BeB⁸⁺ at a bond length of 2, 4dπ state: a lower bound for an excited state, by cutting at its nodes

An electron moves around two fixed nuclei on the z axis: A, of charge 5, at z = −1, and B, of charge 4, at z = 1. The boron nucleus is A, not B. The electron's distances are a from A and b from B. In atomic units, without the constant Coulomb energy between A and B,
  H = −∇²/2 + V, with V = −5/a − 4/b.
Use the prolate spheroidal coordinates λ = (a + b)/2 and μ = (a − b)/2, and let p = λ² − μ², so that λ ≥ 1, −1 ≤ μ ≤ 1 and V = μ/p − 9λ/p. The eigenfunctions with angular momentum 1 about the axis can be taken to be (x + iy) times a function of λ times a function of μ. E is the energy of the one with one node in λ and one node in μ, named here by its united-atom limit. Numerically, E ≈ −2.35269 (computed). The task is to prove E ≥ −2.356 without a basis set.

With the factor x + iy taken out, 2p(H + 2.356) acts as the sum of
  L = −(λ² − 1)∂²/∂λ² − 4λ∂/∂λ + 4.712λ² − 18λ and
  M = −(1 − μ²)∂²/∂μ² + 4μ∂/∂μ + 2μ − 4.712μ².
Let F be L's eigenvalue with one node, and G be M's with one node. If −2.356 is replaced by a higher energy, F + G falls, because p > 0, and it vanishes at E. So the claim is that F + G ≥ 0. Numerically F ≈ −2.0379 and G ≈ 2.0656, so the two lower bounds can afford to lose 0.0277 between them.

To bound an eigenvalue with n nodes, cut the range at any n points. Vanishing there is n conditions, so by the min–max principle the eigenvalue is at least the lowest of the pieces' own lowest eigenvalues, for functions that vanish at the cuts. Nothing is lost if the cuts are at the true nodes. By Barta's inequality, a piece's lowest eigenvalue is at least the infimum of w = Lφ/φ, or Mφ/φ, for any smooth φ that is positive inside it. Take φ to be exp(−S) times a factor that vanishes at the cuts, with separate coefficients in S on each piece. Each round works on one variable, and first tries moving its cuts, if any are free to move. If there are none, or that wins back too little of the loss, it adds a term instead. The terms to try are drawn at random from a short list, with some constants sized from the computed mean of λ on its outermost piece. They are judged by the total over the pieces, since moving the cuts can share out a gain. Optimized values are only computed. The losses come from the printed numbers, as does the final percentage, which is rounded up.

A hydrogen-like 4d orbital with this energy has its radial node at r ≈ 1.38. At that distance from the axis in the midplane, λ = √(1 + r²), so first cut at λ = 1.7.
On 1 ≤ λ ≤ 1.7, with φ = (1.7 − λ) exp(−αλ),
  w = −α²(λ² − 1) + (4α − 18)λ + 4.712λ² − 2α(λ² − 1)/(1.7 − λ) + 4λ/(1.7 − λ).
The best choice is α ≈ 1.66, for which inf w ≈ −1.44.
On λ ≥ 1.7, with φ = (λ − 1.7) exp(−αλ),
  w = −α²(λ² − 1) + (4α − 18)λ + 4.712λ² + 2α(λ² − 1)/(λ − 1.7) − 4λ/(λ − 1.7).
The best choice is α ≈ 1.8443, for which inf w ≈ −3.32.

First cut μ at the node of the united atom's spherical harmonic, μ = 0.
On −1 ≤ μ ≤ 0, with φ = −μ exp(−αμ),
  w = 2α(1 − μ²)/μ + 4 − α²(1 − μ²) + (2 − 4α)μ − 4.712μ².
The best choice is α ≈ 0.000, for which inf w ≈ −2.7.
On 0 ≤ μ ≤ 1, with φ = μ exp(−αμ),
  w = 2α(1 − μ²)/μ + 4 − α²(1 − μ²) + (2 − 4α)μ − 4.712μ².
The best choice is α ≈ 0.000, for which inf w ≈ 1.3.

Round 1. The bounds lose 1.3 on F and 4.8 on G, so work on G. The lowest piece is −1 ≤ μ ≤ 0. A piece's level rises as it shrinks, so adjust the cut numerically, towards equal bounds. Rounded, the new cut is at μ = −0.16, and inf w on the pieces is −0.64 and −0.58.

Round 2. The bounds lose 1.3 on F and 2.7 on G, so work on G. An attempt to move the cut gains little. The piece whose bound is furthest below its own computed level is −0.16 ≤ μ ≤ 1, where the best S is about 0.33μ, for which w is 4.0, 3.8, 3.3, 1.8 and 0.3 at μ = −0.1, 0.2, 0.4, 0.7 and 0.9. Try another term in S:
  term | inf w on each piece
  1/(2 − μ) | 1.51, 2.00
  ln(2 + μ) | 1.37, 2.24
  ln(2 − μ) | 1.54, 2.13
  μ² | 1.51, 2.33
Keep μ², which has the highest total, so that S = αμ + βμ².

Round 3. The bounds lose 1.3 on F and 0.56 on G, so work on F. The lowest piece is λ ≥ 1.7. A piece's level rises as it shrinks, so adjust the cut numerically, towards equal bounds. Rounded, the new cut is at λ = 1.767, and inf w on the pieces is −2.48 and −2.47.

Round 4. The bounds lose 0.44 on F and 0.56 on G, so work on G. The lowest piece is −1 ≤ μ ≤ −0.16. A piece's level rises as it shrinks, so adjust the cut numerically, towards equal bounds. Rounded, the new cut is at μ = −0.222, and inf w on the pieces is 2.0528 and 2.0519.

Round 5. The bounds lose 0.44 on F and 0.014 on G, so work on F. An attempt to move the cut gains little. The piece whose bound is furthest below its own computed level is λ ≥ 1.767, where the best S is about 1.82λ, for which w is 17.45, −1.90, −2.26, 7.72 and 66.85 at λ = 1.8, 2.3, 3.1, 5.3 and 9.6. Try another term in S:
  term | inf w on each piece
  ln(1 + λ) | −2.284, −1.869
  1/(3 + λ) | −2.290, −1.817
  λ³ | −2.339, −2.473
  1/(1 + λ) | −2.282, −1.817
On the unbounded piece, λ² or λ³ would send w to −∞, so neither is ever used there, and the last entry in such a row is just the old bound.
Keep 1/(1 + λ), which has the highest total, so that S = αλ + β/(1 + λ).

Round 6. The bounds lose 0.24 on F and 0.014 on G, so work on F. The lowest piece is 1 ≤ λ ≤ 1.767. A piece's level rises as it shrinks, so adjust the cut numerically, towards equal bounds. Rounded, the new cut is at λ = 1.7533, and inf w on the pieces is −2.085 and −2.084.

Round 7. The bounds lose 0.047 on F and 0.014 on G, so work on F. An attempt to move the cut gains little. The piece whose bound is furthest below its own computed level is λ ≥ 1.7533, where the best S is about 1.99674λ + 2.32/(1 + λ), for which w is −1.907, −1.993, −2.077, 0.411 and 22.742 at λ = 1.8, 2.3, 3.1, 5.3 and 9.6. Try another term in S:
  term | inf w on each piece
  ln(1 + λ) | −2.076, −1.997
  1/λ | −2.077, −2.008
  λ³ | −2.078, −2.084
Keep ln(1 + λ), which has the highest total, so that S = αλ + β/(1 + λ) + γ ln(1 + λ).

Round 8. The bounds lose 0.038 on F and 0.014 on G, so work on F. The lowest piece is 1 ≤ λ ≤ 1.7533. A piece's level rises as it shrinks, so adjust the cut numerically, towards equal bounds. Rounded, the new cut is at λ = 1.75072, and inf w on the pieces is −2.0381 and −2.0381.

The bounds are now about −2.0381 and 2.0519, whose sum is safely positive. So it is enough to prove F ≥ −2.045 and G ≥ 2.045. On each piece, try subsets of the terms, and keep the fewest that leave room for rounding. Round their coefficients one at a time, optimizing the rest again. With these rounded coefficients, each piece's inequality is one for a polynomial on an interval, and is proved by Bernstein subdivision:
  1 ≤ λ ≤ 1.75072: φ = (1.75072 − λ) exp(−S) with S = 2.147λ + 0.67/(1 + λ) − ln(1 + λ) gives w ≥ −2.045
  λ ≥ 1.75072: φ = (λ − 1.75072) exp(−S) with S = 2.166λ + 0.53/(1 + λ) − 1.1 ln(1 + λ) gives w ≥ −2.045
  −1 ≤ μ ≤ −0.222: φ = (−0.222 − μ) exp(−S) with S = 0.33μ − 0.3μ² gives w ≥ 2.045
  −0.222 ≤ μ ≤ 1: φ = (0.222 + μ) exp(−S) with S = 0.32μ − 0.354μ² gives w ≥ 2.045
Hence F + G ≥ 0, and E ≥ −2.356, which is within 0.15% of the computed E.